Lowest level of a right-angled bend of a quantum well with 100 meV barriers

In this cross-section the outer rectangles reach to infinity. The inner column is 6 nm wide, and the inner row is 6 nm high.

 1   2   3
 4  [5] [6]
 7  [8]  9

Brackets mark the well material, with V = 0 and effective mass m = 0.06. Elsewhere V = 100 meV and m = 0.067. Bound the lowest level E of −∇·c∇ + V in the plane, where c = (38.1/m) meV·nm², and its binding energy below the continuum of the quantum wells. Then bound the probabilities of some well-occupied rectangles.

Bounds, including those on the binding energy and probabilities, are rounded outwards (lower ones down, upper ones up). Gaps, binding energies and the probabilities' ranges come from the printed bounds.

In meV and nm, c = 635.0 in the well and 568.7 outside. Motion along any one column or row costs at least that line's one-dimensional lowest level ε.

line | well widths | ε ≥
column 1, 4, 7 | no well | 100
column 2, 5, 8 | unbounded | 0
column 3, 6, 9 | 6 nm | 45.4
row 1, 2, 3 | no well | 100
row 4, 5, 6 | unbounded | 0
row 7, 8, 9 | 6 nm | 45.4

The outermost lines put the continuum's edge between 45.4938 and 45.4939. With ε as the potential along the other axis, and the smaller c throughout, the adiabatic bound is E ≥ 34.1 by columns and 34.1 by rows. Hard walls around a 6 nm strip give E ≤ 635.0×π²/36 ≤ 174.1, too high to show binding.

Hersch's method gives each shared border its own number p, and adds p∫ψ² over that border to the energy on one side and −p∫ψ² on the other, which changes nothing in total. Each rectangle then separates into intervals with these Robin coefficients at their ends (c∂ψ/∂n + pψ = 0), and E is at least the lowest rectangle's level. The table gives each interval's two coefficients and its ground state, with rounded constants and coordinates measured within the rectangle, and adds up the exact levels, each rounded down.

rectangle | x ends: ground state | y ends: ground state | level ≥
1 | (open, −130): exp(0.229x) | (−130, open): exp(−0.229y) | 100 − 29.8 − 29.8 = 40.4
2 | (130, 0): cos(0.160(6−x)) | (−200, open): exp(−0.352y) | 100 + 14.5 − 70.4 = 44.1
3 | (0, open): 1 | (−180, open): exp(−0.317y) | 100 − 57.0 = 43.0
4 | (open, −200): exp(0.352x) | (0, 130): cos(0.160y) | 100 − 70.4 + 14.5 = 44.1
5 | (200, 10): sin(0.187x + 0.53) | (10, 200): sin(0.187(6−y) + 0.53) | 22.1 + 22.1 = 44.2
6 | (−10, open): exp(−0.0157x) | (130, 180): cos(0.253y − 0.68) | −0.2 + 40.7 = 40.5
7 | (open, −180): exp(0.317x) | (open, 0): 1 | 100 − 57.0 = 43.0
8 | (180, 130): cos(0.253x − 0.84) | (open, −10): exp(0.0157y) | 40.7 − 0.2 = 40.5
9 | (−130, open): exp(−0.229x) | (open, −130): exp(0.229y) | 100 − 29.8 − 29.8 = 40.4

Hence E ≥ 40.4, set by rectangles 1 and 9. Subdividing tightens this. Each row below uses the optimal p on its grid for the lower bound, and Rayleigh–Ritz with piecewise biquadratic functions for the upper one. Those end in exponential tails.

parts per inner side | per open side | numbers p | lower | upper | gap/binding | time
1 | 1 | 12 | 41.00 | 48.15 | 450% | 6 ms
2 | 2 | 60 | 43.24 | 45.79 | 161% | 10 ms
4 | 4 | 264 | 43.82 | 44.08 | 16% | 40 ms
8 | 8 | 1104 | 43.889 | 43.910 | 1.3% | 0.1 s
16 | 17 | 4900 | 43.9015 | 43.9053 | 0.24% | 0.7 s

It binds by 1.5885 to 1.5924 meV (the table divides by the first), where the adiabatic bound allows 11.4 and the certificate 5.1.

Add a potential ±v where the ground state has probability P. As a trial state it gives E(±v) ≤ E ± vP, so with E ≤ 43.9053, Hersch's lower bounds on E(+v) and E(−v) confine P.

place | v | E(+v) ≥ | E(−v) ≥ | proved range of P | best trial state
6 | 1 | 44.1891 | 43.5459 | 28.3% to 36.0% | 32.1%
5 | 1 | 44.0173 | 43.7562 | 11.2% to 15.0% | 13.0%
9 | 2 | 44.1067 | 43.6668 | 10.0% to 12.0% | 11.0%
3 | 2 | 43.9782 | 43.7945 | 3.6% to 5.6% | 4.6%
the barrier | 2 | 44.3418 | 43.4303 | 21.8% to 23.8% | 22.8%